Temple and Schur bounds for V₅ as a triangular bipyramid

Sites 1, 2, 3 are V⁴⁺ (s = 1/2); sites 4, 5 are V³⁺ (s = 1). H = Σ J Sᵢ·Sⱼ over 9 bonds (model values, cm⁻¹):
J = 120 on 1–3, 2–3
J = 100 on 1–2
J = 20 on 1–4, 2–4, 3–4, 3–5
J = 16 on 2–5
J = 15 on 1–5
Bound E(S), the lowest energy of total spin S, and find the ground state's spin.

Bounds are rounded outwards (lower ones down, upper ones up), and the squared elements w and the terms of Schur's sum are rounded up. Errors and differences come from the printed numbers.

With S(…) summing spins, H is H₀ = 100 S₁·S₂ + 120 S(1,2)·S₃ + 20 S(1,2,3)·S(4,5) plus V = −5 S₁·S₅ − 4 S₂·S₅. If S(1,2), S(1,2,3) and S(4,5) have spins a, b and c, H₀ has Kambe's levels ε = −10 a(a+1) + 50 b(b+1) − 10 c(c+1) + 10 S(S+1) − 120. Piece by piece,
  −5 S₁·S₅ ≥ −5×(1/2)×1 = −2.5
  −4 S₂·S₅ ≥ −4×(1/2)×1 = −2
So V ≥ −2.5 − 2 = −4.5.

By Weyl, a sector's nth level is at least its nth ε − 4.5; ρ is this bound for n = 2. Its first Kambe state has ⟨H⟩ = η ≥ E, where each bond of V adds J × projection factors × the dot product of the groups it joins. V's squared elements w to other states follow from 6j symbols, and only nonzero ones are listed. Temple gives E ≥ η − Σw/(ρ − η) if η < ρ. The Schur complement gives E ≥ L if L < ρ and Σ w/(ε − 4.5 − L) ≤ η − L.

S = 3/2, 7 multiplets: (a, b, c) = (1, 1/2, 2) at ε = −125, (0, 1/2, 2) at −105, (1, 1/2, 1) at −85, (0, 1/2, 1) at −65, …
  η = −125 − 5×(2/3)×(1/2)×(−3/2) − 4×(2/3)×(1/2)×(−3/2) = −120.5, and ρ = −109.5.
  To (0, 1/2, 2) at −105: w = (−5 + 4)²×3/16 = 0.1875
  To (1, 1/2, 1) at −85: w = (−5 − 4)²×5/36 = 11.25
  To (0, 1/2, 1) at −65: w = (−5 + 4)²×5/48 < 0.1042
  To (1, 3/2, 2) at 25: w = (−5 − 4)²×1/16 = 5.0625
  To (1, 3/2, 1) at 65: w = (−5 − 4)²×1/144 = 0.5625
  Temple: E ≥ −120.5 − 17.1667/11 ≥ −122.061.
  Schur: L = −120.916 works, as 0.1875/11.416 + 11.25/31.416 + 0.1042/51.416 + 5.0625/141.416 + 0.5625/181.416 ≤ 0.0165 + 0.3581 + 0.0021 + 0.0358 + 0.0032 = 0.4157 ≤ 0.416.

S = 1/2, 6 multiplets: (a, b, c) = (1, 1/2, 1) at ε = −115, (0, 1/2, 1) at −95, (1, 1/2, 0) at −95, (0, 1/2, 0) at −75, …
  η = −115 − 5×(2/3)×(1/2)×(−1) − 4×(2/3)×(1/2)×(−1) = −112, and ρ = −99.5.
  To (0, 1/2, 1) at −95: w = (−5 + 4)²×1/12 < 0.08334
  To (1, 1/2, 0) at −95: w = (−5 − 4)²×2/9 = 18
  To (0, 1/2, 0) at −75: w = (−5 + 4)²×1/6 < 0.1667
  To (1, 3/2, 2) at −5: w = (−5 − 4)²×5/72 = 5.625
  To (1, 3/2, 1) at 35: w = (−5 − 4)²×1/72 = 1.125
  Temple: E ≥ −112 − 25.00004/12.5 ≥ −114.001.
  Schur: L = −113.371 works, as 0.08334/13.871 + 18/13.871 + 0.1667/33.871 + 5.625/103.871 + 1.125/143.871 ≤ 0.0061 + 1.2977 + 0.005 + 0.0542 + 0.0079 = 1.3709 ≤ 1.371.

Diagonalization certifies −120.88026 ≤ E(3/2) ≤ −120.88025. Errors from that upper end, relative to η − E ≈ −120.5 + 120.88025 = 0.38025, with Schur and Ritz keeping the lowest Kambe states exactly:
  Weyl: ≥ −129.5 (2267%)
  Temple: ≥ −122.061 (311%)
  1 state: ≥ −120.916 (9.4%), ≤ −120.5 (100%)
  2 states: ≥ −120.910 (7.8%), ≤ −120.512 (96.8%)
  3 states: ≥ −120.8833 (0.80%), ≤ −120.837 (11%)
  5 states: ≥ −120.88029 (0.011%), ≤ −120.8784 (0.49%)
  6 states: ≥ −120.88027 (<0.01%), ≤ −120.88002 (0.060%)

For other spins Weyl gives E(5/2) ≥ −79.5 from (1, 1/2, 2), E(7/2) ≥ 140.5 from (1, 3/2, 2). So S = 3/2 is lowest, by between −113.371 + 120.88025 = 7.50925 and −112 + 120.88026 = 8.88026 cm⁻¹.